TM gap above band 3 of a hexagonal photonic crystal of round rods, with plane group p31m

Light in the plane of an infinite crystal obeys −∇²E = (2πν)² εE, for the field perpendicular to the plane, where ν is 1 over the vacuum wavelength. The cell is spanned by two unit vectors 120° apart. With centres in fractional coordinates, ε = 9 in discs of radius 0.12 centred at (0, 3/4), (1/4, 1/4) and (3/4, 0); ε = 9 in discs of radius 0.09 centred at (0, 0.4), (0.4, 0) and (0.6, 0.6); and ε = 1 elsewhere. Bound max ν₃(k) and min ν₄(k) over the Brillouin zone.

Bounds, including that on |k|, are rounded outwards (lower ones down, upper ones up). So are the percentages that bound gap/midgap, which come from the printed bounds on ν.

Wave vectors are listed in the reciprocal basis, so exp(2πi G·r) is periodic for integers G = (h, j), and |G|² = (4/3)[h² + hj + j²]. The discs fill f = 3×π×0.12²/(√3/2) ≈ 0.1567 and 3×π×0.09²/(√3/2) ≈ 0.08815 of the cell. So ε has mean 2.959 and Fourier coefficients 8 × Σ f F S, where F = 2J₁(x)/x at x = 2π|G| × radius, and S is the mean of exp(−2πi G·r) over the centres. These are the first few, with each entry calculated from unrounded values:

G | G² | x | F | S | coefficient
(1, 0) | 4/3 | 0.87, 0.65 | 0.908, 0.948 | 0.333, −0.206 | 0.242
(1, 1) | 4 | 1.51, 1.13 | 0.741, 0.848 | −0.333 + 0.667i, −0.436 − 0.709i | −0.571 + 0.196i
(2, 0) | 16/3 | 1.74, 1.31 | 0.666, 0.801 | −0.333, 0.539 | 0.027
(2, 1) | 28/3 | 2.30, 1.73 | 0.468, 0.671 | −0.333 + 0.667i, −0.064 + 0.438i | −0.226 + 0.598i
(3, 0) | 12 | 2.61, 1.96 | 0.358, 0.591 | 0.333, 0.539 | 0.374
(2, 2) | 16 | 3.02, 2.26 | 0.221, 0.483 | −0.333, −0.064 + 0.438i | −0.114 + 0.149i
(3, 1) | 52/3 | 3.14, 2.35 | 0.182, 0.450 | 0.333, −0.436 − 0.709i | −0.062 − 0.225i

Write [g] for a function's matrix in the kept plane waves. Ritz's method, with [ε], gives upper bounds. By Cauchy–Schwarz, multiplication by a positive g is at least the operator that is [1/g]⁻¹ on those waves and 0 on the rest. Apply that to g = c − ε, with a constant c > 9. The omitted waves then decouple and see ε = c. So replacing [ε] by c − [1/g]⁻¹ gives lower bounds, so long as each omitted wave has |k + G|² ≥ cν².

Symmetry and time reversal leave 1/12 of the zone, a triangle with corners Γ = (0, 0), M = (1/2, 0) and K = (1/3, 1/3). There |k| ≤ 0.667, so c = (least omitted |G| − 0.667)²/0.71², rounded down, serves up to ν = 0.71. Where a coarse search puts the edges:

waves | next G² | c | ν₃ at Γ | ν₄ at M | time
13 | 16/3 | 5.35 | ≤ 0.569, no lower bound | ≤ 0.632, no lower bound | 4 ms
43 | 52/3 | 24.2 | [0.527, 0.541] | [0.571, 0.597] | 13 ms
121 | 48 | 77.7 | [0.5368, 0.5391] | [0.5878, 0.5909] | 64 ms
349 | 388/3 | 227 | [0.53832, 0.53873] | [0.58987, 0.59043] | 0.9 s

With 349 waves, the symmetry points and corners have:

k | vacuum ν² | ν₃ | ν₄
Γ | 0, 4/3 (×6) | [0.538, 0.539] | [0.609, 0.610]
M | 1/3 (×2), 1 (×2) | [0.497, 0.498] | [0.589, 0.591]
K | 4/9 (×3), 16/9 (×3) | [0.385, 0.386] | [0.663, 0.665]

The quadratic form is convex in k. So on a triangle, the top Ritz value in the centre's three lowest states is greatest at a corner, and bounds ν₃ from above. Five triangles give ν₃ ≤ 0.5498:

corners | its ν there
Γ, (1/8, 0), (1/12, 1/12) | 0.5498, 0.5309, 0.5270
(1/12, 1/12), (1/4, 0), (1/6, 1/6) | 0.5273, 0.5232, 0.4883
(1/8, 0), (1/4, 0), (1/12, 1/12) | 0.5309, 0.5158, 0.5270
(1/6, 1/6), M, K | 0.4895, 0.5250, 0.3953
(1/4, 0), M, (1/6, 1/6) | 0.5199, 0.5045, 0.4928

For ν₄, take the lower-bound form, replace it by its tangent in k at the centre, and add a large penalty, of rank three, on its own three lowest states there. The least eigenvalue is then at most ν₄², and concave in k, so it's least at a corner. Five triangles give ν₄ ≥ 0.5753:

corners | its ν there
Γ, (1/4, 0), (1/6, 1/6) | 0.5868, 0.5946, 0.6140
(1/6, 1/6), (1/3, 1/12), K | 0.6218, 0.5970, 0.6557
(1/4, 0), M, (1/6, 1/6) | 0.5942, 0.5753, 0.6166
(1/3, 1/12), (5/12, 1/6), K | 0.5948, 0.6221, 0.6591
(1/3, 1/12), M, (5/12, 1/6) | 0.6013, 0.5791, 0.6172

Now bisect the worst cell repeatedly, each half keeping its parent's bound if that is better.

triangles | max ν₃ ≤ | min ν₄ ≥ | gap/midgap ≥ | time
1 + 1 | 0.6100 | 0.5505 | not proved | 0.5 s
5 + 5 | 0.5498 | 0.5753 | 4.5% | 2.9 s
20 + 20 | 0.5388 | 0.5895 | 8.9% | 12 s
20 + 80 | 0.5388 | 0.5898 | 9.0% | 41 s

So 0.5388 < ν < 0.5898 has no TM mode. Conversely ν₃ ≥ 0.53832 at Γ and ν₄ ≤ 0.59043 at M, which encloses both edges and limits the ratio to 9.3%. Before rounding, the cutoff's uncertainty in those two levels makes up nearly all of the enclosures' combined width. Those two Ritz states hold 91% and 81% of their electric energy where ε = 9.

TE modes fill this gap: band 2 runs from below 0.481 at M to above 0.709 at Γ.

With 151 waves and other sizes:

radius | max ν₃ | min ν₄
0.105, 0.075 | [0.576, 0.580] | [0.646, 0.651]
0.115, 0.085 | [0.548, 0.552] | [0.605, 0.610]
0.125, 0.095 | [0.524, 0.528] | [0.569, 0.574]
0.135, 0.105 | [0.503, 0.506] | [0.538, 0.542]

Raising ε anywhere lowers every frequency, so 0.552 < ν < 0.569 stays free of TM modes even if each radius errs independently by up to 0.005.